Ground-state bootstrap of a soft mode with two components

On the whole of ℝ², with ħ = 1, H = ½(p_x² + p_y²) + V and
  V = −(x² + y²) + 0.25(x² + y²)² + 0.25x²y² + 0.1(x² + y²)³ − x + x².
Bound the ground energy E₀ on both sides.

Bounds, including derived ones, are rounded outwards (lower ones down, upper ones up). Widths, growth factors and percentages come from the printed numbers, and keep two significant digits.

Expanded, V = 0.1x⁶ + 0.3x⁴y² + 0.3x²y⁴ + 0.1y⁶ + 0.25x⁴ + 0.75x²y² + 0.25y⁴ − y² − x. The ground state is invariant under y → −y. The partial derivatives of V are
  V_x = 0.6x⁵ + 1.2x³y² + 0.6xy⁴ + x³ + 1.5xy² − 1
  V_y = 0.6x⁴y + 1.2x²y³ + 0.6y⁵ + 1.5x²y + y³ − 2y
Stationarity, ⟨[H, O]⟩ = 0, gives
  O = xp_x: ⟨p_x²⟩ = 0.6⟨x⁶⟩ + 1.2⟨x⁴y²⟩ + 0.6⟨x²y⁴⟩ + ⟨x⁴⟩ + 1.5⟨x²y²⟩ − ⟨x⟩
  O = yp_y: ⟨p_y²⟩ = 0.6⟨x⁴y²⟩ + 1.2⟨x²y⁴⟩ + 0.6⟨y⁶⟩ + 1.5⟨x²y²⟩ + ⟨y⁴⟩ − 2⟨y²⟩
  O = p_x: 0.6⟨x⁵⟩ + 1.2⟨x³y²⟩ + 0.6⟨xy⁴⟩ + ⟨x³⟩ + 1.5⟨xy²⟩ − 1 = 0
So E₀ = ⟨ε⟩, with ε = 0.4x⁶ + 1.2x⁴y² + 1.2x²y⁴ + 0.4y⁶ + 0.75x⁴ + 2.25x²y² + 0.75y⁴ − 2y² − 1.5x.

Every state has ⟨O†O⟩ ≥ 0, and the ground state also has ⟨O†[H, O]⟩ ≥ 0, as O cannot lower its energy. For O = ∂_x + W, with a polynomial W, these are ⟨P⟩ ≥ 0 and ⟨N⟩ ≥ 0, where
  P = xV_x + W² − W_x, N = ½V_xx − 2WV_x + 0.5|∇W|², and likewise in the other variables.

From below:
  O = ∂_x − 0.77 + 1.2x + 0.12x² + 0.28y² + 0.3x³ + 0.42xy²: P₁ = 0.69x⁶ + 1.452x⁴y² + 0.7764x²y⁴ + 0.072x⁵ + 0.2688x³y² + 0.2352xy⁴ + 1.7344x⁴ + 2.5752x²y² + 0.0784y⁴ − 0.174x³ + 0.0252xy² + 0.3552x² − 0.8512y² − 3.088x − 0.6071
  O = ∂_y + 0.46y − 0.19xy + 0.48x²y + 0.44y³: P₂ = 0.8304x⁴y² + 1.6224x²y⁴ + 0.7936y⁶ − 0.1824x³y² − 0.1672xy⁴ + 1.9777x²y² + 1.4048y⁴ − 0.1748xy² − 0.48x² − 3.1084y² + 0.19x − 0.46
  ε − 0.502P₁ − 0.497P₂ − 0.005V_x = 0.05362x⁶ + 0.0583872x⁴y² + 0.0039144x²y⁴ + 0.0055808y⁶ − 0.039144x⁵ − 0.0502848x³y² − 0.037972xy⁴ − 0.1206688x⁴ − 0.0256673x²y² + 0.0124576y⁴ + 0.082348x³ + 0.0667252xy² + 0.0602496x² − 0.0278228y² − 0.044254x + 0.5383842
This equals 0.525 + Σ vᵀGv, where the positive pivots of G's Gaussian elimination show that it is a sum of squares:
  v = (xy², x³, y², x², x, 1), G = [0.0210744, 0.0217936, −0.018986, −0.0126, −0.0285, 0.0161; 0.0217936, 0.05362, −0.0125424, −0.019572, −0.0652, 0.017; −0.018986, −0.0125424, 0.0197776, 0.01026635, 0.0172626, −0.0151914; −0.0126, −0.019572, 0.01026635, 0.0097312, 0.024174, −0.0101; −0.0285, −0.0652, 0.0172626, 0.024174, 0.0804496, −0.022127; 0.0161, 0.017, −0.0151914, −0.0101, −0.022127, 0.0133842], pivots ≈ 0.021, 0.031, 0.0011, 6.6×10⁻⁴, 6.5×10⁻⁴, 4.5×10⁻⁴
  v = (y³, x²y, y), G = [0.0055808, −0.00858, −0.00366; −0.00858, 0.0148, 0.0054; −0.00366, 0.0054, 0.00256], pivots ≈ 0.0056, 0.0016, 1.3×10⁻⁴
Hence E₀ ≥ 0.525.

From above:
  O = ∂_x + 2.5x + 0.2y² − 0.3xy²: N₃ = 0.36x⁶y² + 0.72x⁴y⁴ + 0.36x²y⁶ − 0.24x⁵y² − 0.48x³y⁴ − 0.24xy⁶ − 3x⁶ − 5.4x⁴y² − 2.1x²y⁴ − 0.4x³y² − 0.6xy⁴ − 3.5x⁴ − 5.52x²y² + 0.345y⁴ − 0.84xy² + 1.5x² + 0.48y² + 5x + 3.125
  O = ∂_y + 2.1y − 0.2xy + 0.3x²y: N₄ = −0.36x⁶y² − 0.72x⁴y⁴ − 0.36x²y⁶ + 0.24x⁵y² + 0.48x³y⁴ + 0.24xy⁶ − 3.42x⁴y² − 5.64x²y⁴ − 2.52y⁶ + 0.6x³y² + 0.4xy⁴ + 0.345x⁴ − 3.12x²y² − 2.7y⁴ − 0.06x³ − 0.92xy² + 1.4x² + 9.92y² − 0.42x + 1.205
  −ε − 0.23N₃ − 0.23N₄ − 0.29V_x = 0.29x⁶ + 0.8286x⁴y² + 0.5802x²y⁴ + 0.1796y⁶ − 0.174x⁵ − 0.394x³y² − 0.128xy⁴ − 0.02435x⁴ − 0.2628x²y² − 0.20835y⁴ − 0.2762x³ − 0.0302xy² − 0.667x² − 0.392y² + 0.4466x − 0.7059
This equals −1.26 + Σ vᵀGv:
  v = (xy², x³, y², x², x, 1), G = [0.2582, 0.2433, −0.064, −0.203, −0.223, 0.112; 0.2433, 0.29, 0.006, −0.087, −0.315, −0.016; −0.064, 0.006, 0.19365, 0.3236, −0.1271, −0.3165; −0.203, −0.087, 0.3236, 0.60565, −0.1221, −0.549; −0.223, −0.315, −0.1271, −0.1221, 0.431, 0.2233; 0.112, −0.016, −0.3165, −0.549, 0.2233, 0.5541], pivots ≈ 0.26, 0.061, 0.11, 0.026, 0.0053, 0.021
  v = (y³, x²y, y), G = [0.1796, 0.161, −0.201; 0.161, 0.342, −0.232; −0.201, −0.232, 0.241], pivots ≈ 0.18, 0.20, 0.0025
Hence E₀ ≤ 1.26.

Give weight 1 to x and y and weight 3 to each momentum. Both conditions, for all O up to a total weight, and stationarity, for products of two such O, form a semidefinite program in the moments. Its least and greatest ⟨H⟩ bound E₀, and its duals are checked exactly. The width between the bounds is relative to the zero-point energy, E₀ − min V ≈ 1.42.

constraints | free moments | lower | upper | width | seconds
⟨V⟩ with position moments only | 15 | −0.8681 | none | — | 0.02
weight 3, without ⟨O†[H, O]⟩ ≥ 0 | 14 | 0.527 | none | — | 0.03
weight 3 (12 operators) | 19 | 0.527 | 0.93 | 0.28 | 0.05
weight 4 (21 operators) | 34 | 0.5507 | 0.5570 | 0.0044 | 0.1
weight 5 (33 operators) | 52 | 0.554066 | 0.55435 | 2.0×10⁻⁴ | 0.3
weight 6 (51 operators) | 70 | 0.5541355 | 0.5541424 | 4.9×10⁻⁶ | 1
weight 7 (75 operators) | 97 | 0.55413770 | 0.55413771 | 7.0×10⁻⁹ | 3

Trial states give E₀ ≤ 0.584 (Hartree product) and E₀ ≤ 0.55413771 (44 oscillator states a variable). The bootstrap's upper bound passes the first at weight 4.

With constraints left out at weight 4, each bound's distance from the opposite end of the best interval, [0.55413770, 0.55413771], grows by the factor in brackets:

restriction | lower | upper
no O above weight 3 mixes variables | 0.543 (×3.2) | 0.79 (×82)
⟨O†O⟩ only without momenta | −0.46 (×300) | 1.02 (×160)
⟨O†[H, O]⟩ ≥ 0 only to weight 3, stationarity kept | 0.5502 (×1.1) | 0.5611 (×2.4)
⟨O†O⟩ only to weight 3 | 0.527 (×7.9) | 0.86 (×110)
no O of weight 4 acts on y | 0.531 (×6.7) | 0.89 (×120)

The same constraints bound other means. The further columns are uncertified.

mean of | certified at weight 4 | a loose optimum at weight 3, without ⟨O†[H, O]⟩ ≥ 0 | Hartree product state
x | [0.3536, 0.3612] | 0.35 | 0.34
x² | [0.4047, 0.4121] | 0.41 | 0.39
y² | [0.442, 0.465] | 0.54 | 0.44
x²y² | [0.148, 0.161] | 0.10 | 0.17
x⁴ | [0.416, 0.435] | 0.49 | 0.38
p_x² | [0.928, 0.942] | 0.95 | 0.94

O = y − 0.06xy − 0.08x²y − 0.09y³ has zero mean, ⟨O[H, O]⟩ ≤ 0.3586 and ⟨O²⟩ ≥ 0.32, so E₁ − E₀ ≤ 1.121 (diagonalization gives 1.056). A Gaussian with variances 0.26 and 0.38, centred at (0.34, 0), gives E₀ ≤ 0.6475, above the best upper bound by 6.6% of the zero-point energy. The harmonic approximation min V + ½Σω, with min V ≈ −0.868 and ω ≈ 1.20, 2.52, gives 0.992, which is provably too high.